The dipole moment μ_z of the cyclohexadienyl radical from density matrices under an energy cap

The cyclohexadienyl radical, C₆H₇, has the SMILES C1=C[CH]C=CC1, whose order numbers its heavy atoms. Its heavy atoms are held planar, with these (x, y, z) in Å and their images under x → −x and y → −y: C1 (0, −1.26, 0.53), C2 (0, −1.23, −0.83), C3 (0, 0, −1.55), C6 (0, 0, 1.36), H on C6 (−0.87, 0, 2.05). The other hydrogens lie on the outer bisectors, with C–H = 1.09 Å. π means odd in x. Ĥ is the Coulomb Hamiltonian of 7 π electrons (36 more are frozen) in 7 orbitals: π₁² π₂² π₃² π₄¹ of Hartree–Fock (ROHF) in cc-pVDZ, and the 3 virtual π combinations closest to the STO-3G space. Its rounded integrals define a finite-basis problem, not the continuum one. Energies are in mEh, with totals counted from E(ROHF) = −231.241 Eh. The spin-averaged Fock levels are π₁ −579 (46% on C6), π₂ −424 (23% each on C2 and C4), π₃ −352, π₄ −87 (59% on C3), π₅ 275, π₆ 387 (23% each on C2 and C4) and π₇ 652 (47% on C6). Percentages are uncertified weights of orbitals on atoms and, below, of vectors in excitations i → a of the ROHF determinant (only the largest are listed).

ψ is the lowest of 404 ²B₁ states (in C₂v), and A is the dipole moment μ_z, Σqz over all charges q, about the centre of nuclear charge (in D). Operators are projected on these states. Enclose ⟨A⟩ in ψ by semidefinite programs over the 365 elements of the spin-averaged one- and two-electron density matrices, given the electron number N, the spin S and an upper bound U on the energy. Only the mean of S² is imposed, which is weaker than working in the state of largest S_z. Bounds are rounded outwards. Widths are taken from the printed bounds; other table entries, intermediate steps and diagnostics use unrounded values.

The one-electron matrix of A has the rounded eigenvalues −10.59, −6.69, −2.95, −2.75, 3.45, 3.5, 7.12, and the frozen electrons add 9.02. Filling the unrounded ones from either end with 4 up spins and 3 down spins gives A₋ = −34.2 ≤ A ≤ A₊ = 34.4. Shell by shell, ROHF gives 9.018 (frozen electrons) − 2×6.993 (π₁) + 2×0.951 (π₂) + 2×0.268 (π₃) + 2.862 (π₄) ≈ 0.33. Every state has ⟨O†O⟩ ≥ 0 for O ~ aa (D), a†a† (Q) and a†a (G), and ⟨O†O + OO†⟩ ≥ 0 for aaa (T1) and a†aa (T2). For O ~ a†a that keep its spin and spatial symmetry, the eigenstate ψ also obeys 11 Brillouin equations ⟨[Ĥ, O]⟩ = 0 (B) and, being the lowest, stability, ⟨[O†, [Ĥ, O]]⟩ ≥ 0 (St). So ⟨A⟩ lies between the extremes of A over all density matrices that pass these tests and have ⟨Ĥ⟩ ≤ U; no gap is needed. With U = −68.36, from full CI, verified dual solutions give these intervals, whose widths are in units of 0.0331, the distance from ROHF's 0.3314 to the uncertified true 0.3645:
conditions | largest block | seconds | energy ≥ | ⟨A⟩ | width
D and occupations ≤ 2 | 18 | 0.18 | −1616 | [−23.1, 28.0] | 1500
DQ | 18 | 0.22 | −269 | [−5.3, 7.2] | 380
DQG | 29 | 0.43 | −79 | [−1.5, 2.4] | 120
DQG + B | 29 | 0.44 | −79 | [−0.2, 1.2] | 42
DQG + T1 + T2 | 185 | 9.3 | −70.1 | [−0.4, 1.2] | 48
DQG + T1 + T2 + B | 185 | 8.4 | −70.1 | [0.18, 0.60] | 13

B removes 64% of the DQG width. It cannot raise the energy bound, since the relaxed set is closed under orbital rotations. T1 and T2 take the distance from that bound to U from 10.64 to 1.74, for which a square-root law predicts a width of 3.9×√(1.74/10.64) ≈ 1.6; it is 1.6. Keeping occupations between 0 and 2, DQG + B gives [−0.5, 1.5] without D, [−0.4, 1.6] without Q and [−3.9, 5.9] without G.

On states of this N and S, with the squares O†O sorted by O's spin, the DQG certificates read, with rounded multipliers, A + 1.5 ⪰ 0.0929(U − Ĥ) + squares, whose mean in ψ includes 47% from singlet G, 21% from singlet D and 19% from triplet G; and 2.4 − A ⪰ 0.0937(U − Ĥ) + squares, whose mean in ψ includes 45% from singlet G, 22% from triplet G and 16% from singlet Q. DQG's extreme one-electron density matrices (uncertified) differ most in:
element | of A | at the minimum | in ψ | at the maximum
π₂–π₄ | 3.98 | −0.023 | 0.045 | 0.165
π₃–π₅ | 3.23 | −0.081 | 0.0002 | 0.078
π₂–π₆ | 1.6 | −0.042 | 0.001 | 0.048
π₄–π₆ | 3.68 | −0.104 | −0.045 | −0.023
The minimum has |⟨[Ĥ, O]⟩| = 130 for the rotation of π₃ into π₅, and a violated doublet T2 condition, led by a†(π₃) a(π₄) a(π₂). The maximum has |⟨[Ĥ, O]⟩| = 130 for the rotation of π₃ into π₅, and a violated doublet T2 condition, led by a†(π₅) a(π₄) a(π₆).

Looser caps give these intervals, beside the extremes over genuine states under the same cap:
cap U | all ²B₁ states (uncertified) | DQG | DQG + B | DQG + B + St
none | – | [A₋, A₊] | [−31.3, 31.8] | [−16.4, 17.5]
0 (ROHF) | [−4.5, 5.3] | [−4.9, 5.9] | [−1.6, 2.9] | [−1.6, 2.9]
−64.6 (CISD) | [−0.8, 1.5] | [−1.8, 2.8] | [−0.4, 1.3] | [−0.4, 1.3]
−68.36 (full CI) | [0.31, 0.42] | [−1.5, 2.4] | [−0.2, 1.2] | [−0.2, 1.2]

Under the ROHF and CISD caps, DQG + B gives a narrower interval than perfect knowledge of which density matrices belong to states would. With no cap, B and St leave 49% of DQG's interval, and B alone 92%. Every interval contains the ROHF value, 0.331, so the direction of the correlation shift is not decided. ⟨A⟩ is positive, as DQG + T1 + T2 + B is the first to prove.